The magnetization curve of the spin-3/2 Heisenberg chain with single-ion anisotropy

Each site n ∈ ℤ has a spin Sₙ of length 3/2 (ħ = 1), and

H = H₀ − h Sᶻ_total, with H₀ = Σₙ [Sₙ·Sₙ₊₁ + 0.25 (Sᶻₙ)²].

Bound M, the ground state's Sᶻ per site, for h ≥ 0.

Bounds on energies, M and h are rounded outwards (lower ones down, upper ones up). Widths come from the printed bounds.

Let e(h) be the ground-state energy per site. At h = 3.6, the translates of

K = 0.25 S₁·S₂ + 0.5 S₂·S₃ + 0.25 S₃·S₄ − 0.1 (Sᶻ₁)² + 0.225 (Sᶻ₂)² + 0.225 (Sᶻ₃)² − 0.1 (Sᶻ₄)² − 0.3 Sᶻ₁ − 1.5 Sᶻ₂ − 1.5 Sᶻ₃ − 0.3 Sᶻ₄

add up to H. The lowest sectors of K begin at −3.850 for total Sᶻ = 1 (40 states), −3.905 for 2 (31), −3.940 for 3 (20) and −3.902 for 4 (10). So e(3.6) ≥ −3.940.

Below, L ≤ e comes in the same way from clusters of up to six spins, with optimized weights. These are separate certificates, which are not printed, and L(3.6) = −3.879 improves on the bound from K. A matrix-product state with ⟨H₀⟩ ≤ ε and magnetization m (both rounded safely) gives e ≤ U = ε − hm, rounded up. Reversing all spins shows that M ≥ 0 for h > 0. A ground state at h is a trial state at h′, so (h′ − h)M ≤ U(h) − L(h′), and the best h′ on each side gives the last column. A cluster certificate proves M = 1.5 for h > 6.501.

h | ε | m | U | L | proved M
0 | −2.5742 | 0 | −2.5742 | −2.634 | within ±0.15
0.6 | −2.5419 | 0.1064 | −2.6057 | −2.659 | 0 to 0.25
1.2 | −2.4376 | 0.2218 | −2.7037 | −2.755 | 0.07 to 0.37
1.8 | −2.254 | 0.344 | −2.8732 | −2.924 | 0.19 to 0.49
2.4 | −1.9877 | 0.4707 | −3.1173 | −3.165 | 0.32 to 0.61
3 | −1.6368 | 0.6006 | −3.4386 | −3.482 | 0.45 to 0.74
3.6 | −1.2001 | 0.7329 | −3.8385 | −3.879 | 0.59 to 0.87
4.2 | −0.6752 | 0.8675 | −4.3187 | −4.357 | 0.73 to 1.00
4.8 | −0.0565 | 1.0049 | −4.88 | −4.916 | 0.87 to 1.13
5.4 | 0.6576 | 1.1449 | −5.5248 | −5.555 | 1.01 to 1.25
6 | 1.4786 | 1.2889 | −6.2548 | −6.272 | 1.16 to 1.39
6.6 | 2.8125 | 1.5 | −7.0875 | −7.0875 | 1.5

The trial magnetization rises at every step of this grid until it saturates.

At h = 3, the rows 2.4 and 3.6 give (−3.165 + 3.4386)/0.6 ≤ M ≤ (−3.4386 + 3.879)/0.6. That interval depends on the cluster as follows. The row S₁…S₄ beats the −3.940 of K on the same cluster, because K has simple weights in place of the optimal ones.

cluster | L(2.4) | L(3.6) | M(3) | width, as a part of saturation | time
S₁S₂ | −3.741 | −4.341 | 0 to 1.5 | 100% | 0.04 s
S₁S₂S₃ | −3.31 | −4.006 | 0.21 to 0.95 | 49% | 0.09 s
S₁…S₄ | −3.226 | −3.934 | 0.35 to 0.83 | 32% | 0.2 s
S₁…S₅ | −3.187 | −3.9 | 0.41 to 0.77 | 24% | 0.7 s
up to 6 spins | −3.165 | −3.879 | 0.45 to 0.74 | 19% | 2 s

The rounded table can't prove an exactly flat plateau, but it limits how wide one can be. A state of magnetization M has ⟨H₀⟩ ≥ L + hM for every row of the first table. To be a ground state it must lie at or below every trial energy, which is possible only between the fields listed here for chosen values of M.

M | ⟨H₀⟩ ≥ | lowest h | highest h
0 | −2.634 | 0 | (−2.5419 + 2.634)/0.1064 ≤ 0.87
1/2 | −1.965 | (−1.965 + 2.254)/(0.5 − 0.344) ≥ 1.85 | (−1.6368 + 1.965)/(0.6006 − 0.5) ≤ 3.27
1 | −0.116 | (−0.116 + 0.6752)/(1 − 0.8675) ≥ 4.22 | (0.6576 + 0.116)/(1.1449 − 1) ≤ 5.34